An electron and a repulsive charge in a spherical cavity with a harmonic potential: local-energy bounds

In effective atomic units, H = −½∇² + 1/r + 2r² acts in the 3D continuum region r < 1, with ψ = 0 at r = 1. Bound E, the lowest level with ℓ = 0, from both sides. Levels are counted within that sector.

Bounds, including intermediate ones, are rounded outwards (lower ones down, upper ones up). Gaps and shortfalls come from the printed numbers.

Since 1/r + 2r² ≥ 2.37, and the lowest level without it is at least 4.934, E ≥ 7.304.

Put r = x and write the radial function as f(x). On 0 < x < 1,
  Hf = [−x f″ − 2f′ + (2 + 4x³)f]/(2x).
The boundary condition is f(1) = 0. If f > 0 inside, E lies between the extremes of the local energy e = Hf/f (Barta). For e to stay finite, f needs f′(0) = f(0) (the cusp) and f″(1) = −2f′(1).

Degree 3 allows:
  f = (1 − x)(3 + 6x − 5x²) = 3 + 3x − 11x² + 5x³,
  f′ = 3 − 22x + 15x²,
  f″ = −22 + 30x,
  2x·Hf = 72x − 82x² + 22x³ + 12x⁴ − 44x⁵ + 20x⁶,
  e = (36 − 5x + 6x² + 12x³ − 10x⁴)/(3 + 6x − 5x²).
Expand both polynomials in x^j(1 − x)^(4 − j):
j | numerator | denominator | ratio
0 | 36 | 3 | 12.00
1 | 139 | 18 | 7.72
2 | 207 | 31 | 6.68
3 | 153 | 20 | 7.65
4 | 39 | 4 | 9.75
The denominators are positive, so f has no other zero and e is a weighted mean of the ratios. Rows 2 and 0, rounded outwards, prove 6.67 ≤ E ≤ 12.00.

Degree 7 does better:
  f = (1 − x)(10 + 20x − 3x² − 19x³ − 4x⁴ + 15x⁵ − 5x⁶) = 10 + 10x − 23x² − 16x³ + 15x⁴ + 19x⁵ − 20x⁶ + 5x⁷,
  f′ = 10 − 46x − 48x² + 60x³ + 95x⁴ − 120x⁵ + 35x⁶,
  f″ = −46 − 96x + 180x² + 380x³ − 600x⁴ + 210x⁵,
  2x·Hf = 158x + 146x² − 292x³ − 500x⁴ + 786x⁵ − 384x⁶ + 70x⁷ + 76x⁸ − 80x⁹ + 20x¹⁰,
  e = (79 + 152x + 6x² − 244x³ + 149x⁴ − 43x⁵ − 8x⁶ + 30x⁷ − 10x⁸)/(10 + 20x − 3x² − 19x³ − 4x⁴ + 15x⁵ − 5x⁶).
Expand both polynomials in x^j(1 − x)^(8 − j):
j | numerator | denominator | ratio
0 | 79 | 10 | 7.9000
1 | 784 | 100 | 7.8400
2 | 3282 | 417 | 7.8705
3 | 7408 | 943 | 7.8558
4 | 9869 | 1256 | 7.8575
5 | 7977 | 1009 | 7.9058
6 | 3811 | 481 | 7.9231
7 | 993 | 126 | 7.8810
8 | 111 | 14 | 7.9286
Rows 1 and 8 prove 7.8400 ≤ E ≤ 7.9286. Subdivision sharpens that to 7.8616 ≤ E ≤ 7.9286, with e least near x = 0.23.

The next level in the sector is Δ ≈ 15.6 higher. Polynomials fitted to flatten e about a numerical solution's energy, checked exactly, give:
degree | lower | upper | gap/Δ | seconds
5 | 7.80 | 7.97 | 0.011 | 0.008
7 | 7.8769 | 7.8851 | 5.3e-4 | 0.01
9 | 7.88077 | 7.88107 | 1.9e-5 | 0.01
11 | 7.8809218 | 7.8809287 | 4.4e-7 | 0.02

At E ≈ 7.881 the eigenfunction's series begins 1 + x − 2.29x² − 1.70x³ + 1.84x⁴ + 1.15x⁵, and f/10 begins 1 + x − 2.3x² − 1.6x³ + 1.5x⁴ + 1.9x⁵. The printed f of degree 7 has ⟨r⟩ ≈ 0.5178, against 0.5175 for the eigenfunction (both uncertified). Its bounds are 0.0043 Δ apart, while its mean energy is only 7.9e-7 Δ above E (from unrounded values). The comparison bound falls short of the best upper bound by 0.037 Δ (potential's minimum).

Local-energy bounds on the lowest level at four values of ℓ:
ℓ | lower | upper
0 | 7.880 | 7.881
1 | 12.690 | 12.691
2 | 19.118 | 19.119
3 | 26.905 | 26.906
So E lies below every level of ℓ = 1, 2 and 3.